Bounds from concavity in the Hubbard model on the Bernal bilayer of honeycomb lattices at n = 1

Spin-½ electrons move on an infinite two-dimensional lattice with sites A, B, C and D in each cell. Each cell's bonds, with the far end's cell offset in brackets, are of two types:
  α (in the layers): A–B, C–D, B–A(1,0), D–C(1,0), B–A(0,1), D–C(0,1)
  β (between the layers): B–C
Coordination numbers are 3 for A and D, and 4 for B and C.

  H = −Σ_bonds t T_ij + Σ_sites (U/2) q_i²,

with T_ij = Σ_σ (c†_iσ c_jσ + h.c.) and q_i = n_i − 1. Here t = 1 and U = 8. There is n = 1 electron per site, and e is the ground-state energy per site. What do energy bounds at other values of U prove about w = ⟨∂H/∂U⟩ per site, in any ground state at U = 8?

Bounds on e and w are rounded outwards (lower ones down, upper ones up). Gaps come from the printed numbers.

Here w = 0.25⟨q_i² on A and D⟩ + 0.25⟨q_i² on B and C⟩, averaged over equivalent terms. The ground state at U = 8 is a trial state at any other U, so e(U) ≤ e(8) + (U − 8)w. A lower bound at a larger U therefore limits w from below, and one at a smaller U from above.

Lower bounds come from Anderson's argument. In a symmetry-averaged state equivalent terms have equal means, so one cell of H has the same mean as any cluster operator h with the same total coefficient for each type of term. That mean is at least the lowest level of h over all particle numbers. The equivalent sites are A ~ D and B ~ C. The coefficients are optimized on the sites A00 B00 C00 A01, and then on D01 D10 A11 B11 C11 D11 A12 A21, in 2 s a point. Sites are named by position, so B10 is site B of cell (1,0). Upper bounds are from mean-field states or strips in matrix-product states of bond dimension up to 64. The gap between the two is given relative to the energy that the upper bound gains over uncorrelated sites, filled at random so as to minimize just the on-site terms. These have energy 0.

At U = 8, with sites numbered from 1 as listed, the coefficients on four sites round to
  h = −6(T_12 + T_24)/2 − T_23 + 8(q_1² + q_4²)/2 + 8.05 q_2² − 0.05 q_3².
With 0, 1, 2, … electrons the lowest levels are about 16.00, 5.21, −1.28, −3.980, −3.977, −3.980, −1.28, 5.21, 16.00. The proved minimum gives e ≥ −3.9798/4 ≥ −0.995.

At U = 16, the coefficients on four sites round to
  h = −6(T_12 + T_24)/2 − T_23 + 16(q_1² + q_4²)/2 + 16.03 q_2² − 0.03 q_3².
The levels are about 32.00, 14.10, 4.39, −2.251, −2.250, −2.251, 4.39, 14.10, 32.00. The proved minimum gives e ≥ −2.2506/4 ≥ −0.563.

The table's other lower bounds, including all those on 8 sites, come from separate certificates that are not shown. Unless stated otherwise, what follows uses the better lower bound in each row.
U | lower bound, 4 sites | lower bound, 8 sites | upper bound | gap
0 | −2.180 | −1.803 | – | –
2 | −1.780 | −1.445 | – | –
4 | −1.453 | −1.151 | −0.767 | 50%
6 | −1.194 | −0.921 | – | –
8 | −0.995 | −0.748 | −0.421 | 78%
12 | −0.726 | −0.526 | – | –
16 | −0.563 | −0.399 | −0.217 | 84%
24 | −0.384 | −0.268 | – | –
32 | −0.290 | −0.201 | – | –

The chords from U = 8 are:
  to 0: w ≤ (−0.421 + 1.803)/8 ≤ 0.173
  to 2: w ≤ (−0.421 + 1.445)/6 ≤ 0.171
  to 4: w ≤ (−0.421 + 1.151)/4 ≤ 0.183
  to 6: w ≤ (−0.421 + 0.921)/2 ≤ 0.250
  to 12: w ≥ (−0.526 + 0.421)/4 ≥ −0.027
  to 16: w ≥ (−0.399 + 0.421)/8 ≥ 0.002
  to 24: w ≥ (−0.268 + 0.421)/16 ≥ 0.009
  to 32: w ≥ (−0.201 + 0.421)/24 ≥ 0.009
So 0.009 ≤ w ≤ 0.171, from U = 24 and 2. The trial state has 0.049 (uncertified). With four sites the range is 0.005 to 0.220. The short chord to 12 is not the best, and over so small a step the gap 0.327 amounts to 0.082 in w.

At U = 4 the best chords go to 16 and 0: w ≥ (−0.399 + 0.767)/12 ≥ 0.030 and w ≤ (−0.767 + 1.803)/4 ≤ 0.259, against 0.149 in the trial state.
At U = 16 the best chords go to 32 and 8: w ≥ (−0.201 + 0.217)/16 ≥ 0.001 and w ≤ (−0.217 + 0.748)/8 ≤ 0.067, against 0.013 in the trial state.
These two ranges overlap, so they do not prove that w changes at all. Concavity also fills in the table: e(10) is at least the average of −0.748 and −0.526, so at least −0.637, and at most −0.421 + 2 × (0.171) ≤ −0.079.